Proving the ground-state spin of a C₈H₆ dication with one triangle and one pentagon as the repulsion varies

The neutral parent is C₈H₆, with the SMILES C=C1C=CC2=C1C2=C. Its eight carbons, numbered in that order, have one π orbital each, and the nine bonds are 1–2–…–8, 2–6 and 5–7. The Hamiltonian is H = −Σ tᵢⱼhᵢⱼ + U Σ nᵢ↑nᵢ↓ + V Σ (nᵢ − 1)(nⱼ − 1), where hᵢⱼ = Σσ (c†ᵢσ cⱼσ + h.c.) hops along a bond. The hopping tᵢⱼ is 1.1 on 1–2, 3–4, 5–6 and 7–8, and 0.9 on the other bonds, with V = 1.5 on the bonds.

E(S) is the finite model's lowest energy with six electrons and total spin S. Which spin is lowest at each point of 4 ≤ U ≤ 16?

Lower bounds are rounded down, intervals where the spin is proved are rounded inwards, and those that contain a crossing outwards. Percentages come from the printed intervals.

The Hückel levels are −2.482, −1.477, −0.955, −0.381, 0.376, 1.333, 1.678 and 1.909, so six free electrons close a shell below a gap of 0.574. Values on a grid prove nothing in between, but each E is a minimum of functions linear in U, and so is concave. It therefore lies above the chord through any two lower bounds, between their points, and below the straight line ⟨H(U)⟩ of any one trial state, whose slope is that state's number of doubly occupied sites. The lower bounds below come from verified Cholesky factorizations (the numbers of multiplets are 1176 for S = 0 and 1512 for S = 1; 12 s in all), and the lines from the lowest state at each point, rounded upwards.

U | E(0) ≥ | line above E(0) | E(1) ≥ | line above E(1) | other spins ≥
4 | −7.7173 | −11.0336 + 0.8291U | −7.5091 | −10.1777 + 0.6672U | −6.1890
5 | −7.0151 | −9.9684 + 0.5907U | −6.9243 | −9.472 + 0.5096U | −5.8519
6 | −6.5098 | −9.0943 + 0.4308U | −6.4765 | −8.8283 + 0.392U | −5.5855
7 | −6.1359 | −8.4045 + 0.3242U | −6.1299 | −8.2705 + 0.3059U | −5.3746
8 | −5.8504 | −7.8607 + 0.2514U | −5.8573 | −7.798 + 0.2426U | −5.2060
9 | −5.6262 | −7.425 + 0.1999U | −5.6393 | −7.4006 + 0.1958U | −5.0697
10 | −5.4460 | −7.0694 + 0.1624U | −5.4620 | −7.066 + 0.1605U | −4.9578
12 | −5.1755 | −6.5262 + 0.1126U | −5.1933 | −6.5414 + 0.1124U | −4.7865
14 | −4.9830 | −6.1331 + 0.0822U | −5.0007 | −6.1546 + 0.0825U | −4.6624
16 | −4.8399 | −5.8371 + 0.0624U | −4.8568 | −5.8606 + 0.0628U | −4.5688

The lines above E(1) from U = 14 and 16 meet at U ≈ 14.924, at a height of −4.9234. The nearest rival chord, under E(0), is at −4.9169 there and clears both ends too, so S = 1 on that whole interval. Between U = 6 and 7, the chord under E(1) minus the line −9.0943 + 0.4308U above E(0) goes from 0.0330 to −0.0512, which gives S = 0 from 6 up to 6.39. Between U = 12 and 10, the chord under E(0) minus the line −6.5414 + 0.1124U above E(1) goes from 0.0171 to −0.0286, which gives S = 1 from 12 down to 11.26. The points were chosen one at a time, each near the middle of a long stretch that was still open. Using every interval's chords and the lines from its two ends, they decide this much:

point added | proved | share of the range left open
4 and 16 | S = 0 on (4, 4.34); S = 1 on (15.92, 16) | 97%
12 | S = 0 on (4, 4.38); S = 1 on (11.92, 12.6) and (15.25, 16) | 85%
8 | S = 0 on (4, 4.5); S = 1 on (7.97, 8.09), (11.7, 12.6) and (15.25, 16) | 81%
10 | S = 0 on (4, 4.5); S = 1 on (7.97, 8.16), (9.65, 10.59), (11.26, 12.6) and (15.25, 16) | 69%
6 | S = 0 on (4, 4.66) and (5.62, 6.27); S = 1 on (7.93, 8.16), (9.65, 10.59), (11.26, 12.6) and (15.25, 16) | 62%
14 | S = 0 on (4, 4.66) and (5.62, 6.27); S = 1 on (7.93, 8.16), (9.65, 10.59) and (11.26, 16) | 40%
7 | S = 0 on (4, 4.66), (5.62, 6.39) and (6.77, 7.1); S = 1 on (7.85, 8.16), (9.65, 10.59) and (11.26, 16) | 35%
9 | S = 0 on (4, 4.66), (5.62, 6.39) and (6.77, 7.1); S = 1 on (7.85, 8.36), (8.58, 10.59) and (11.26, 16) | 25%
5 | S = 0 on (4, 6.39) and (6.77, 7.1); S = 1 on (7.85, 8.36), (8.58, 10.59) and (11.26, 16) | 17%

The singlet and the triplet cross somewhere in 7.10 ≤ U ≤ 7.85. At U = 7 their lines' slopes are 0.3242 and 0.3059, so raising U favours the triplet.